Rydberg blockade on a 24-site fragment of the face-centred cubic lattice, at detuning Δ = 4

Among 24 atoms, the blockaded pairs are 1–2, 1–3, 2–3, 3–5, 3–6, 3–7, 3–9, 4–5, 4–14, 5–6, 5–7, 5–14, 5–16, 6–8, 6–9, 6–15, 6–16, 7–9, 7–10, 7–16, 7–17, 8–15, 9–11, 9–16, 9–18, 10–11, 10–12, 10–17, 11–13, 11–18, 12–13, 16–19, 16–21, 17–19, 17–20, 18–21, 18–22, 19–21, 19–23, 20–23, 21–24, 22–24. No such pair may be doubly excited. In units of half the Rabi frequency, H = −Σ σˣᵢ − Δk on the allowed configurations, where k counts excited atoms and Δ = 4. Bound the lowest energy E₀.

Bounds, including those on Hψ/ψ, ⟨k⟩ and the cliques' levels, are rounded outwards (lower ones down, upper ones up). Widths come from the printed bounds.

Keeping the blockade only inside the cliques {1,2,3}, {4,5,14}, {6,8,15}, {7,10,17}, {9,11,18}, {12,13}, {16,19,21}, {20,23}, {22,24} enlarges the space, which can only lower the energy. Each clique is then a superatom whose drive grows as √size, with lowest level −(4 + √(16 + 4×3))/2 > −4.646 and −(4 + √(16 + 4×2))/2 > −4.45, so E₀ ≥ −6×4.646 − 3×4.45 = −41.226.

Off-diagonal elements are ≤ 0, so E₀ ≥ min Hψ/ψ for any ψ > 0 (Barta). The N(k) configurations with k excitations leave at most F(k) atoms free to be excited. Take ψ = 1.55ᵏ. Then Hψ/ψ (last column) is lowest for an excited set that leaves the most free:
k | N | such a set | its free atoms | F | −k/1.55 − 4k − 1.55F ≥
0 | 1 | {} | {1…24} | 24 | −37.2
1 | 24 | {1} | {4…24} | 21 | −37.2
2 | 234 | {1,4} | {6…13,15…24} | 18 | −37.2
3 | 1224 | {10,13,20} | {1…6,8,9,14,15,16,18,19,21,22,24} | 16 | −38.74
4 | 3792 | {1,10,13,20} | {4,5,6,8,9,14,15,16,18,19,21,22,24} | 13 | −38.74
5 | 7200 | {10,13,18,20,24} | {1…6,8,14,15,16,19} | 11 | −40.28
6 | 8323 | {10,13,18,19,20,24} | {1…6,8,14,15} | 9 | −41.83
7 | 5580 | {1,10,13,18,19,20,24} | {4,5,6,8,14,15} | 6 | −41.82
8 | 1932 | {1,4,7,11,12,19,20,22} | {6,8,15} | 3 | −41.82
9 | 256 | {1,4,6,7,11,12,19,20,22} | {} | 0 | −41.81
So this ψ gives E₀ ≥ −41.83. From above, ψ = 3.1ᵏ weights the rows by N×9.61ᵏ, mostly k = 6 (1.8%), k = 7 (11.4%), k = 8 (38.1%) and k = 9 (48.5%). The unrounded weights give ⟨k⟩ ≥ 8.3298, so E₀ ≤ −(4 + 2/3.1)⟨k⟩ ≤ −38.69.

Now let ψ be any function of k. Barta gives E₀ ≥ −41.79 if every ratio r(k) = ψ(k+1)/ψ(k) has F(k)r(k) ≤ 41.79 − 4k − k/r(k−1). Rounding each down:
  r(0) = 41.79/24 → 1.741
  r(1) = (41.79 − 4 − 1/1.741)/21 → 1.772
  r(2) = (41.79 − 8 − 2/1.772)/18 → 1.814
  r(3) = (41.79 − 12 − 3/1.814)/16 → 1.758
  r(4) = (41.79 − 16 − 4/1.758)/13 → 1.808
  r(5) = (41.79 − 20 − 5/1.808)/11 → 1.729
  r(6) = (41.79 − 24 − 6/1.729)/9 → 1.591
  r(7) = (41.79 − 28 − 7/1.591)/6 → 1.565
  r(8) = (41.79 − 32 − 8/1.565)/3 → 1.559
and finally 41.79 − 36 − 9/1.559 ≈ 0.017 ≥ 0. This is a tridiagonal eigenproblem with squared off-diagonals (k+1)F(k) = 24, 42, 54, 64, 65, 66, 63, 48, 27. Rayleigh's upper bound replaces F(k) by its mean (k+1)N(k+1)/N(k), giving 24, 2²×234/24 ≈ 39.0, 3²×1224/234 ≈ 47.1, 4²×3792/1224 ≈ 49.6, 5²×7200/3792 ≈ 47.5, 6²×8323/7200 ≈ 41.6, 7²×5580/8323 ≈ 32.9, 8²×1932/5580 ≈ 22.2, 9²×256/1932 ≈ 10.7.

Or each excited atom brings its own factor:
atoms | neighbours | factor | true occupation ≈
1, 2, 4, 8, 14, 15 | 1: {2,3} | 1.55 | 0.40
12, 13, 20, 22, 23, 24 | 12: {10,13} | 2.04 | 0.47
10, 11, 17, 18, 19, 21 | 10: {7,11,12,17} | 1.67 | 0.37
3, 5, 6 | 3: {1,2,5,6,7,9} | 1.54 | 0.09
7, 9, 16 | 7: {3,5,9,10,16,17} | 1.66 | 0.19
Of the 28,566 configurations, none is worse than the first of these three:
  {1,4,6,7,11,12,19,20,22} excited, none free: −36 − 2/1.55 − 1/1.54 − 1/1.66 − 2/1.67 − 3/2.04 ≥ −41.211
  {1,4,6,11,12,17,21,22,23} excited, none free: −36 − 2/1.55 − 1/1.54 − 3/1.67 − 3/2.04 ≥ −41.207
  {1,4,7,8,11,12,19,20,22} excited, none free: −36 − 3/1.55 − 1/1.66 − 2/1.67 − 3/2.04 ≥ −41.207
So E₀ ≥ −41.211, against −41.83 with one factor.

Barta's and Rayleigh's bounds, each optimized separately, with parameters counted after symmetry and widths relative to the 3.4873 that driving provably gains below −36:
  ψ(k), from the two tridiagonal eigenvalues (9 parameters): [−41.7840, −38.7156], 88%
  a factor per excited atom (5 parameters): [−41.2046, −39.0813], 61%
  × a function of k (13 parameters, 0.2 s): [−40.7597, −39.0850], 48%
  × a factor per free atom (17 parameters, 0.4 s): [−39.8635, −39.4127], 13%
  × second-neighbour pair factors (27 parameters, 0.2 s): [−39.7597, −39.4200], 9.7%
  eigenvector (all 28,566 configurations): [−39.4874, −39.4873]

Eigenvectors also give E₀ ≥ −37.4308 at Δ = 3.75 and −41.5623 at 4.25. By concavity in Δ, the ground state's ⟨k⟩ lies between 4(39.4873 − 37.4308) = 8.226 and 4(41.5623 − 39.4873) = 8.3. So a measurement finds one of the 256 maximum independent sets with probability ≥ ⟨k⟩ − 8 ≥ 0.226 (numerically 0.47).